Extended Bose–Hubbard model on the Shastry–Sutherland lattice at fixed chemical potential: moment bootstrap

Each site of the infinite Shastry–Sutherland lattice (a square lattice with orthogonal diagonals in every second square) holds any number of bosons, n = b†b. A site has 4 square bonds and 1 diagonal bond.
H = −Σ_square (b_i†b_j + h.c.) − Σ_diagonal (b_i†b_j + h.c.) + (2/3) Σ_square n_i n_j + (2/3) Σ_diagonal n_i n_j + 3 Σ n_i(n_i − 1) − (11/2) Σ n_i.
Bound e, the lowest energy per site over all particle numbers.

Bounds and proved ranges are rounded outwards (lower ends down, upper ends up). Gaps come from the rounded bounds.

For a first lower bound, dropping (b_i − b_j)†(b_i − b_j) ≥ 0 and n_i n_j ≥ 0 from every bond leaves 3n(n − 1) − (21/2)n on each site. For n = 0, 1, 2, … this convex function starts 0, −21/2, −15, −27/2, −6, so e ≥ −15.

Trial states give the upper bounds −7.062 from a mean-field product with ⟨n⟩ = 1.29 and |⟨b⟩| = 1.07; −7.166 from a product of clusters of 4 sites.

The bootstrap works with the moments of a large periodic lattice's ground state, which stays a ground state when averaged over the space group, complex conjugation and the global phase. Let 1 be a neighbour of site 0 across a square bond and 2 be a neighbour across a diagonal bond, and average over the choices. Then
e = −(11/2)⟨n⟩ + 3⟨b†²b²⟩ − 4⟨b₀†b₁⟩ − ⟨b₀†b₂⟩ + (4/3)⟨n₀n₁⟩ + (1/3)⟨n₀n₂⟩.
Minimizing this under constraints that the ground state obeys gives a lower bound. For any operators O, the matrix ⟨O†O′⟩ is positive (positivity), and ⟨[H, O]⟩ = 0 (stationarity). As no O can lower the energy, the matrix G(O, O′) = ½⟨O†[H, O′] + O′†[H, O]⟩ is positive too (stability). For example,
G(b, b) = (11/2)⟨n⟩ − 6⟨b†²b²⟩ + 4⟨b₀†b₁⟩ + ⟨b₀†b₂⟩ − (8/3)⟨n₀n₁⟩ − (2/3)⟨n₀n₂⟩
G(b†, b†) = −11/2 + (59/6)⟨n⟩ + 6⟨b†²b²⟩ − 4⟨b₀†b₁⟩ − ⟨b₀†b₂⟩ + (8/3)⟨n₀n₁⟩ + (2/3)⟨n₀n₂⟩
G(n, n) = 4⟨b₀†b₁⟩ + ⟨b₀†b₂⟩
G(b², b²) = 5⟨b†²b²⟩ − 12⟨b†³b³⟩ + 8⟨b₀†²b₀b₁⟩ + 2⟨b₀†²b₀b₂⟩ − (16/3)⟨b₀†²b₁†b₀²b₁⟩ − (4/3)⟨b₀†²b₂†b₀²b₂⟩
G(b†b², b†b²) = −½⟨b†²b²⟩ − (25/2)⟨b†³b³⟩ − 6⟨b†⁴b⁴⟩ + 8⟨b₀†²b₀b₁⟩ + 2⟨b₀†²b₀b₂⟩ − (8/3)⟨b₀†²b₁†b₀²b₁⟩ − (2/3)⟨b₀†²b₂†b₀²b₂⟩ + 4⟨b₀†³b₀²b₁⟩ + ⟨b₀†³b₀²b₂⟩ − (8/3)⟨b₀†³b₁†b₀³b₁⟩ − (2/3)⟨b₀†³b₂†b₀³b₂⟩
G(b†², b†²) = −10 + (196/3)⟨n⟩ + 67⟨b†²b²⟩ + 12⟨b†³b³⟩ − 16⟨b₀†b₁⟩ − 4⟨b₀†b₂⟩ + (64/3)⟨n₀n₁⟩ + (16/3)⟨n₀n₂⟩ − 8⟨b₀†²b₀b₁⟩ − 2⟨b₀†²b₀b₂⟩ + (16/3)⟨b₀†²b₁†b₀²b₁⟩ + (4/3)⟨b₀†²b₂†b₀²b₂⟩
G(b, b†b²) = −½⟨b†²b²⟩ − 6⟨b†³b³⟩ + 4⟨b₀†²b₀b₁⟩ + ⟨b₀†²b₀b₂⟩ − (8/3)⟨b₀†²b₁†b₀²b₁⟩ − (2/3)⟨b₀†²b₂†b₀²b₂⟩

The first rung is positivity for the operators 1, b₀², b₀³, and b, b† and n on site 0 and its 5 neighbours. Later rungs add stationarity and stability, which grow with the moments in use, and these groups of operators with their adjoints (not counting any that the first rung has):
hops (10 operators): b_i†b_j, n_j on bonds at site 0
far (22 operators): b within two steps
cubics (52 operators): b_i, n_i b_i, n_i b_j, b_i†b_j² on the hops' bonds
pairs (21 operators): b_i², b_i b_j there
quartics (31 operators): b_i†²b_i², b_i†²b_i b_j, n_i n_j there
integers: ⟨O†(n₀ − m)(n₀ − m − 1)O′⟩ is positive, for m = 0…3 and O of degree 2 or less
Each dual certificate is checked in interval arithmetic. Its residual is controlled by a priori bounds ⟨b†ᵏbᵏ⟩ ≤ 2.8, 4.9, 7.1, 9.1, … for k = 1, 2, …, which follow from G(bᵏ, bᵏ) ≥ 0.

Each row keeps the earlier constraints. Where there was a choice, the first column shows the gap that each candidate would leave, and the best was taken. Gaps to −7.166 are relative to the size of the best trial state's hopping energy, which is 5.82.
gap if added | added | moments | largest matrix | e ≥ | gap | seconds (other candidates excluded)
– | first rung | 15 | 7 | −9.764 | 45% | 0.02
– | stationarity and stability | 64 | 7 | −9.764 | 45% | 0.03
hops 12%, far 45%, cubics 17%, pairs 45%, quartics 38%, integers 36% | hops | 88 | 17 | −7.847 | 12% | 0.04
far 12%, cubics 8.1%, pairs 8.8%, quartics 7.6%, integers 11% | quartics | 661 | 48 | −7.607 | 7.6% | 0.6
far 7.6%, cubics 7.0%, pairs 7.6%, integers 7.5% | cubics | 1984 | 48 | −7.575 | 7.0% | 6
far 5.5%, pairs 7.0%, integers 7.0% | far | 2957 | 48 | −7.485 | 5.5% | 18
pairs 5.5%, integers 5.5% | integers | 2957 | 48 | −7.485 | 5.5% | 18
– | pairs | 2962 | 48 | −7.483 | 5.4% | 21
The last rung has 181 stationarity equations. Its gap is 8.8% without stability, 7.5% without cubics, 7.4% without hops, 7.0% without far, 6.4% without quartics, 5.5% without integers, 5.5% without pairs and still 5.4% without stationarity.

Some optimal moments of the first and last rungs follow. They are uncertified, and quantities at an optimum use their unrounded values. Extremizing a moment on the last rung, with the energy held below the best trial state's, proves a range for it. A dash marks a first-rung moment that isn't in e, or a range that wasn't calculated.
moment | first rung | last rung | proved range
⟨n⟩ | 1.45 | 1.31 | 1.20 to 1.40
⟨b†²b²⟩ | 0.65 | 1.02 | 0.78 to 1.19
⟨b₀†b₁⟩ | 1.45 | 1.20 | 1.01 to 1.26
⟨b₀†b₂⟩ | 1.446 | 1.203 | –
⟨n₀n₁⟩ | 2.092 | 1.614 | –
⟨b†³b³⟩ | – | 0.436 | –
At the last optimum, G(b, b†b²)² ≤ G(b, b) G(b†b², b†b²) reads 0.962² ≤ 1.74 × 3.29. The density is strictly between 1 and 2, which excludes a Mott insulator of integer filling. In all, −7.483 ≤ e ≤ −7.166. Fitted to the last rung's moments, the operator A ≈ b₀ + 0.38n₀b₀ − 0.34 Σ_square b_j − 0.3 Σ_diagonal b_j + 0.046n₀ Σ_square b_j + 0.0063n₀ Σ_diagonal b_j + 0.01 Σ_square n_j b_j − 0.0013 Σ_diagonal n_j b_j has ⟨A†A⟩ = 0.00081 before rounding, against 1.3 for its first term alone, so its square is a nearly tight constraint.

With stationarity, stability, hops, quartics and cubics added, at other chemical potentials:
coefficient of Σ n | e ≥ | trial state's e | ⟨n⟩
−5/2 | −4.13 | −3.77 | 0.82 to 1.08
−4 | −5.73 | −5.34 | 0.99 to 1.25
−7 | −9.68 | −9.24 | 1.33 to 1.58
−17/2 | −12.03 | −11.56 | 1.50 to 1.74